Cutting a 12-site piece of the triangular lattice into fragments: lower bounds in the Hubbard model

The sites, with one orbital each, lie on a triangular grid:

     1           2
   3   4           5
 6   7   8   9  10
          11  12

The 18 nearest-neighbour bonds are 3–4, 6–7–8–9–10, 11–12, 1–3, 1–4, 2–5, 3–6, 3–7, 4–7, 4–8, 5–10, 8–11, 9–11, 9–12 and 10–12. The Hamiltonian is H = −t Σ hᵢⱼ + U Σ nᵢ↑nᵢ↓, where hᵢⱼ = Σσ (c†ᵢσ cⱼσ + h.c.) hops along a bond. Here t = 1 and U = 8, so energies are in units of t.

We bound E₀, the lowest energy of this finite lattice model with 12 electrons, using interacting pieces of at most five sites.

Bounds are rounded outwards (lower ones down, upper ones up, after a tiny safety margin that can shift even round values), unless marked “about”. Gaps and percentages come from the printed numbers.

From above, the best determinant found, which breaks spin symmetry with |n↑ − n↓| up to 0.97, gives −3.268 and a Lanczos vector of spin 0 over 853,776 determinants gives E₀ ≤ −4.527, with a hopping energy of −8.73. For a lower bound, put xᵢ = nᵢ − 1 and qᵢ = xᵢ²/2. Since Σxᵢ = 0, the on-site terms equal 8Σqᵢ, and any multiple μΣxᵢ can be subtracted. If H is cut into pieces, E₀ is at least the sum of their lowest eigenvalues, each taken over all electron numbers N and spins S (Anderson's bound).

Start with the bonds. Each term is shared equally among those of the 18 pieces that contain it. Here μ = 0. Like pieces share a row.

piece | how many | N, S | energy ≥
−h₁₃ + 4q₁ + 2q₃ | 4 | 2, 0 | −1.00001
−h₂₅ + 8q₂ + 4q₅ | 1 | 2, 0 | −0.60556
−h₃₄ + 2(q₃ + q₄) | 6 | 2, 0 | −1.23607
−h₅,₁₀ + 4q₅ + (8/3)q₁₀ | 1 | 2, 0 | −0.93675
−h₈,₁₁ + 2q₈ + (8/3)q₁₁ | 4 | 2, 0 | −1.14875
−h₁₀,₁₂ + (8/3)(q₁₀ + q₁₂) | 2 | 2, 0 | −1.07037

So E₀ ≥ −4×1.00001 − 0.60556 − 6×1.23607 − 0.93675 − 4×1.14875 − 2×1.07037 = −19.69451. The pieces' ground states disagree: ⟨q₅⟩ is 0.042 in {2, 5} but 0.090 in {5, 10} (the symmetry-averaged trial state has 0.037). Moving a little of a term to the piece where it contributes the higher energy raises the sum.

The next table tunes the shares, then adds a free-electron piece that spans the whole graph (its minimum is −Σ|one-electron levels|), and then lets overlapping pieces trade terms Sᵢ·Sⱼ, xᵢxⱼ and longer hops that cancel in the sum. Each entry has its own tuned μ. A piece that lies inside a larger one is dropped. A linking piece is a bond that those rings miss, with its neighbours if that makes at most six.

pieces | how many | sites in each | equal | tuned | free piece | trades | gap/hopping energy | seconds
bonds | 18 | 2 | −19.695 | −19.338 | −13.123 | −13.123 | 98% | 1.4
stars (a site and its neighbours) | 7 | 3–5 | −6.253 | −5.114 | −5.114 | −4.960 | 5.0% | 2.7
connected triples | 28 | 3 | −10.701 | −7.174 | −7.174 | −7.005 | 28% | 6.9
connected sets of four | 41 | 4 | −10.106 | −5.915 | −5.915 | −5.628 | 13% | 22
fused triangles (joined in pairs where they share a bond) with linking pieces | 6 | 4–5 | −7.345 | −6.206 | −6.206 | −6.011 | 17% | 2.0

For the stars, the three steps remove 66%, 0% and 9% of the equal shares' gap. The connected sets of four end above the fused triangles with linking pieces, although the latter have up to five sites. Without the free piece, the tuned bonds do worse than simply dropping U, which gives about −17.45.

Here is a whole certificate on the stars, with the shares from the column “tuned” rounded. Here μ = 0.12. Copies are images under the symmetry (1↔6, 4↔7). A piece's slack is its mean in the symmetry-averaged trial state less its bound.

piece | copies | N, S | energy ≥ | slack
−0.67(h₁₃ + h₃₆) − 0.4(h₁₄ + h₆₇) − 0.48(h₃₄ + h₃₇) − 0.23h₄₇ + 4.23(q₁ + q₆) + 6.22q₃ + 1.06(q₄ + q₇) − 0.03(x₁ + x₆) − 0.06x₃ + 0.01(x₄ + x₇) | 1 | 5, 1/2 | −0.896 | 0.053
−0.33(h₁₃ + h₄₈) − 0.6h₁₄ − 0.39h₃₄ − 0.13h₃₇ − 0.27h₄₇ − 0.1h₇₈ + 3.77q₁ + 0.89q₃ + 5.06q₄ + 0.56q₇ + 0.59q₈ − 0.09x₁ − 0.03x₃ − 0.02x₄ + 0.06x₇ + 0.08x₈ | 2 | 5, 1/2 | −0.576 | 0.069
−h₂₅ − 0.62h₅,₁₀ + 8q₂ + 7.41q₅ − 0.15q₁₀ − 0.12x₂ − 0.01x₅ | 1 | 4, 0 | −0.667 | 0.029
−0.23h₄₇ − 0.57(h₄₈ + h₇₈) − 0.44h₈₉ − 0.37h₈,₁₁ − 0.09h₉,₁₁ + 1.32(q₄ + q₇) + 6.8q₈ + 0.61q₉ + 0.47q₁₁ − 0.17(x₄ + x₇) − 0.2x₈ − 0.16x₉ − 0.14x₁₁ | 1 | 5, 1/2 | −0.678 | 0.177
−0.38h₅,₁₀ − 0.36h₉,₁₀ − 0.07h₉,₁₂ − 0.27h₁₀,₁₂ + 0.59q₅ + 0.34q₉ + 5.75q₁₀ + 0.27q₁₂ − 0.11x₅ − 0.13x₉ − 0.04x₁₀ − 0.1x₁₂ | 1 | 5, 1/2 | −0.340 | 0.105
−0.56h₈₉ − 0.63h₈,₁₁ − 0.64h₉,₁₀ − 0.91h₉,₁₁ − 0.93h₉,₁₂ − 0.73h₁₀,₁₂ − h₁₁,₁₂ + 0.02q₈ + 7.05q₉ + 2.4q₁₀ + 7.53q₁₁ + 7.73q₁₂ − 0.08(x₈ + x₁₀) + 0.17x₉ + 0.02x₁₁ − 0.02x₁₂ | 1 | 5, 1/2 | −1.406 | 0.109

So E₀ ≥ −0.896 − 2×0.576 − 0.667 − 0.678 − 0.340 − 1.406 = −5.139. The slacks of all copies add up to 0.611, which is this certificate's gap up to rounding, and 29% of that lies in the piece on {4, 7, 8, 9, 11}. The best entry in the table of all the cuts gives −4.960 ≤ E₀ ≤ −4.527.